Weighted Anderson clusters for a spin-½ Heisenberg strip with five sites and one octagon per cell

Each cell n ∈ ℤ has spins aₙ, bₙ, cₙ, dₙ and fₙ of length ½ (ħ = 1), and

H = Σₙ [aₙ·bₙ + bₙ·cₙ + aₙ·dₙ + fₙ·cₙ₊₁ + cₙ·aₙ₊₁ + 1.5 dₙ·fₙ].

Bound the ground-state energy per cell, e, by sharing each coupling among its copies in a finite cluster, equally and then optimally.

Gaps and percentage ranges come from the printed, rounded bounds, and the ranges are rounded outwards (lower ends down, upper ends up).

If the translates of K add up to H, then e is at least K's lowest level. All bounds are verified and rounded outwards. On the consecutive sites c₁, d₁, f₁, a₂, b₂, c₂, d₂ (written c₁…d₂), equal shares give

K = a₂·b₂ + b₂·c₂ + a₂·d₂ + f₁·c₂ + c₁·a₂ + (3/2) d₁·f₁.

The sectors of K begin at −3.0752 for total spin ½ (14 multiplets), −2.422 for 3/2 (14), −0.516 for 5/2 (6) and 1.625 for 7/2 (1). So e ≥ −3.076.

On a₁…c₂, equal shares give

K = (1/2) (a₁·b₁ + a₂·b₂ + b₁·c₁ + b₂·c₂) + a₁·d₁ + f₁·c₂ + c₁·a₂ + (3/2) d₁·f₁.

The sectors of K begin at −3.027 for total spin 0 (14 multiplets), −2.717 for 1 (28), −1.886 for 2 (20), −0.555 for 3 (7) and 1.625 for 4 (1). So e ≥ −3.027.

The lowest multiplet has ⟨a₁·b₁⟩ = −0.50 and ⟨a₂·b₂⟩ = −0.31; ⟨b₁·c₁⟩ = −0.31 and ⟨b₂·c₂⟩ = −0.50. To first order, moving part of a positive coupling to a copy with a higher mean raises the level. Optimizing and rounding gives

K = 0.45 a₁·b₁ + 0.55 a₂·b₂ + 0.55 b₁·c₁ + 0.45 b₂·c₂ + a₁·d₁ + f₁·c₂ + c₁·a₂ + 1.5 d₁·f₁.

The sectors of K begin at −3.014 for total spin 0, −2.713 for 1, −1.918 for 2, −0.551 for 3 and 1.625 for 4. So e ≥ −3.014. This cluster's −3.013 in the table below uses the shares before rounding.

Matrix-product states of bond dimension χ give e ≤ −2.355 (χ = 2), −2.622 (χ = 4), −2.668 (χ = 8), −2.685 (χ = 16), −2.688 (χ = 32) and −2.689 (χ = 48). For 12 of the 31 clusters tried, picked by their results, the table has the lower bound with equal shares, that level's total spin, and the bound with optimized shares. A gap is the distance to −2.689 as a fraction of |e| ≈ 2.689.

cluster | spins | states | equal shares | total spin | gap | optimized | gap | time
c₁…d₂ | 7 | 128 | −3.076 | ½ | 14% | −3.076 | 14% | 0.02 s
a₁…c₂ | 8 | 256 | −3.027 | 0 | 13% | −3.013 | 12% | 0.04 s
c₁…a₃ | 9 | 512 | −2.843 | ½ | 5.7% | −2.843 | 5.7% | 0.02 s
b₁…a₃ | 10 | 1024 | −3.031 | 0 | 13% | −2.843 | 5.7% | 0.06 s
a₁…a₃ | 11 | 2048 | −2.889 | ½ | 7.4% | −2.782 | 3.5% | 0.1 s
b₁…b₃ | 11 | 2048 | −2.973 | ½ | 11% | −2.831 | 5.3% | 0.04 s
c₁…c₃ | 11 | 2048 | −2.889 | ½ | 7.4% | −2.782 | 3.5% | 0.1 s
d₁…d₃ | 11 | 2048 | −2.928 | ½ | 8.9% | −2.816 | 4.7% | 0.09 s
f₁…f₃ | 11 | 2048 | −2.928 | ½ | 8.9% | −2.816 | 4.7% | 0.09 s
a₁…b₃ | 12 | 4096 | −2.952 | 0 | 9.8% | −2.782 | 3.5% | 0.2 s
a₁…c₃ | 13 | 8192 | −2.811 | ½ | 4.5% | −2.758 | 2.6% | 0.3 s
a₁…d₃ | 14 | 16384 | −2.870 | 0 | 6.7% | −2.758 | 2.6% | 1 s

So −2.758 ≤ e ≤ −2.689. The lower bound comes from the row a₁…d₃, whose shares are listed below. Optimized, a₁…a₃ already beats the −2.811 of 13 spins with equal shares. The cluster b₁…b₃, which cuts a₁·b₁, a₁·d₁, f₀·c₁ on the left and b₃·c₃, a₃·d₃, f₂·c₃ on the right, leaves an optimized gap of 0.142, which is 1.5 times the 0.093 of a₁…a₃, which cuts f₀·c₁, c₀·a₁ on the left and a₃·b₃, a₃·d₃, f₂·c₃ on the right. On a₁…a₃ optimizing gains 0.107. With the rest kept equal, reweighting aₙ·bₙ, bₙ·cₙ, aₙ·dₙ and cₙ·aₙ₊₁ alone recovers 71% of the unrounded gain; dₙ·fₙ alone, 63% (separate gains need not add up).

On a₁…d₃, the rounded shares below, listed from left to right, prove e ≥ −2.758. At the optimum, some state of the lowest level gives all copies of a term one mean. The means are uncertified.

term | copies' means at equal shares | new shares | common mean at the optimum | trial state
aₙ·bₙ | −0.60, −0.32, −0.25 | 0.05, 0.79, 0.16 | −0.434 | −0.439
bₙ·cₙ | −0.31, −0.48, −0.61 | 0.1, 0.83, 0.07 | −0.435 | −0.439
aₙ·dₙ | −0.24, −0.16, −0.55 | 0.29, 0.67, 0.04 | −0.295 | −0.265
fₙ·cₙ₊₁ | −0.27, −0.27 | 0.73, 0.27 | −0.292 | −0.265
cₙ·aₙ₊₁ | −0.57, −0.35 | 0.45, 0.55 | −0.391 | −0.349
dₙ·fₙ | −0.64, −0.65 | 0.78, 0.72 | −0.608 | −0.622

The classical energy is −1.625, so fluctuations deepen it by 65.4 to 69.8%. Linear spin-wave theory gives −2.5489, above [−2.758, −2.689].

With coupling J on dₙ·fₙ, the cluster a₁…c₂ has these rounded best shares. The upper bounds use χ ≤ 16.

J | equal-share bound | shares of aₙ·bₙ | bₙ·cₙ | e ≥ | e ≤
0.375 | −2.626 | 0.6, 0.4 | 0.4, 0.6 | −2.610 | −2.133
0.75 | −2.711 | 0.52, 0.48 | 0.48, 0.52 | −2.709 | −2.273
2.25 | −3.475 | 0.4, 0.6 | 0.6, 0.4 | −3.428 | −3.179
3 | −3.980 | 1/3, 2/3 | 2/3, 1/3 | −3.899 | −3.704